Two-sided bounds for a Dirac particle in the Gaussian well

In the continuum in three dimensions (ħ = c = 1, unit mass), the radial Dirac equations are G′ + κG/r = (1 + E − V)F and F′ − κF/r = (1 − E + V)G, with V = −2.5e^(−0.02r²). Bound the lowest level above −1 for κ = −2 (2p3/2) and κ = 1 (2p1/2). Errors are relative to the binding energy 1 − E.

Bounds are rounded outwards (lower ones down, upper ones up). Errors come from the printed numbers.

Eliminating F shows that Q = ∫[(G′ + κG/r)²/(1 + E − V) + (1 − E + V)G²] dr vanishes on an eigenfunction. Its denominator is positive for E > −1, as V ≤ 0. Completing the square with any guess y(r) for −F/G gives Q ≥ ∫(1 + y²)(L − E)G² dr, where L = V + (1 − y² + y′ − 2κy/r)/(1 + y²). So E ≥ inf L. Since Q falls as E rises, any G with Q < 0 at a trial energy under 1 puts a level below it (Talman's minimax). Averages are taken in G². From a simple start, and with coefficients from convex optimization, each step adds the term that does best and can be rounded and proved in interval arithmetic, with near ties going to the shorter formula. A few of the others, picked by rank, are compared with it, using unrounded and uncertified optima. The tables give L at a few radii, the lower bound's error, and the time to round and prove it. Errors are measured from the middle of a validated node count's interval.

Take κ = −2 (2p3/2).
1. With y = 0.4, L = V + (0.84 + 1.6/r)/1.16 ≥ −0.94, tightest at r ≈ 2.5.
2. Adding r/√(100 + r²) removes 88% of the error. That gain would be 94% as large with e^(−0.1r) and 46% with r/(0.25 + r²). The constant drops out. With y = 1.5r/√(100 + r²), y′ + 4y/r = 6(125 + r²)/(100 + r²)^(3/2) and L ≥ −0.807, tightest at r ≈ 2.8.
3. Adding r/√(25 + r²) removes 73% of the error. That gain would be 95% as large with r/(25 + r²) and 2.1% with r/(0.1 + r). With y = 2.6r/√(100 + r²) − 0.593r/√(25 + r²), y′ + 4y/r = 10.4(125 + r²)/(100 + r²)^(3/2) − 0.593(125 + 4r²)/(25 + r²)^(3/2) and L ≥ −0.7938, tightest at r ≈ 3.2.
A node count gives −0.788981 < E < −0.788980.
step | L(0.9) | L(1.7) | L(2.6) | L(3.6) | L(5) | error | time
1 | −0.20 | −0.82 | −0.93 | −0.82 | −0.52 | 8.4% | 10 ms
2 | −0.763 | −0.787 | −0.806 | −0.792 | −0.693 | 1.0% | 70 ms
3 | −0.7908 | −0.7891 | −0.7919 | −0.7922 | −0.7524 | 0.27% | 0.1 s
G = r² e^(−0.94r) has ⟨V⟩ ≈ −2.13320 and ⟨0.94²/(0.246 − V)⟩ ≈ 0.37862, whose sum is below −1.754, so E ≤ −0.754 (2.0%). G = r² e^(−2.28√(r² + 36)) has ⟨V⟩ ≈ −2.1639104 and ⟨(2.28r/√(36 + r²))²/(0.21114 − V)⟩ ≈ 0.3750433, whose sum is below −1.78886, so E ≤ −0.78886 (0.0067%). The Schrödinger equation gives about −0.7543, rest mass included, which these bounds exclude even without the node count.

Take κ = 1 (2p1/2).
1. With y = −1.17/r + 0.3, y′ − 2y/r = 3.51/r² − 0.6/r and L ≥ −0.95, tightest at r ≈ 2.4.
2. Adding r/√(100 + r²) removes 94% of the error. That gain would be 99% as large with e^(−0.1r). With y = −1.05/r − 0.09 + 1.525r/√(100 + r²), y′ − 2y/r = 3.15/r² + 0.18/r − 3.05(50 + r²)/(100 + r²)^(3/2) and L ≥ −0.8367, tightest at r ≈ 1.3 and 3.2.
3. Adding r e^(−r) removes 71% of the error. That gain would be 99% as large with r/(100 + r²). With y = −1.052/r − 0.24 + 1.919r/√(100 + r²) + 0.274r e^(−r), y′ − 2y/r = 3.156/r² + 0.48/r − 3.838(50 + r²)/(100 + r²)^(3/2) − 0.274(1 + r)e^(−r) and L ≥ −0.832, tightest at r ≈ 1.9 and 3.6.
A node count gives −0.830056 < E < −0.830055.
step | L(0.6) | L(1.5) | L(2.4) | L(3.5) | L(5) | error | time
1 | −0.59 | −0.82 | −0.95 | −0.84 | −0.50 | 6.6% | 90 ms
2 | −0.7966 | −0.8359 | −0.8330 | −0.8353 | −0.7725 | 0.36% | 0.2 s
3 | −0.8296 | −0.8309 | −0.8313 | −0.8319 | −0.8082 | 0.11% | 0.3 s
G = r² e^(−0.93r) has ⟨V⟩ ≈ −2.12636 and ⟨(3/r − 0.93)²/(0.205 − V)⟩ ≈ 0.33116, whose sum is below −1.795, so E ≤ −0.795 (1.9%). G = r² e^(−2.24√(r² + 36)) has ⟨V⟩ ≈ −2.1578648 and ⟨(3/r − 2.24r/√(36 + r²))²/(0.1701 − V)⟩ ≈ 0.3279594, whose sum is below −1.8299, so E ≤ −0.8299 (0.0085%).

Without the node counts, the best bounds above put E(1) − E(−2) between −0.0432 and −0.0361, which fixes the sign of this spin–orbit splitting.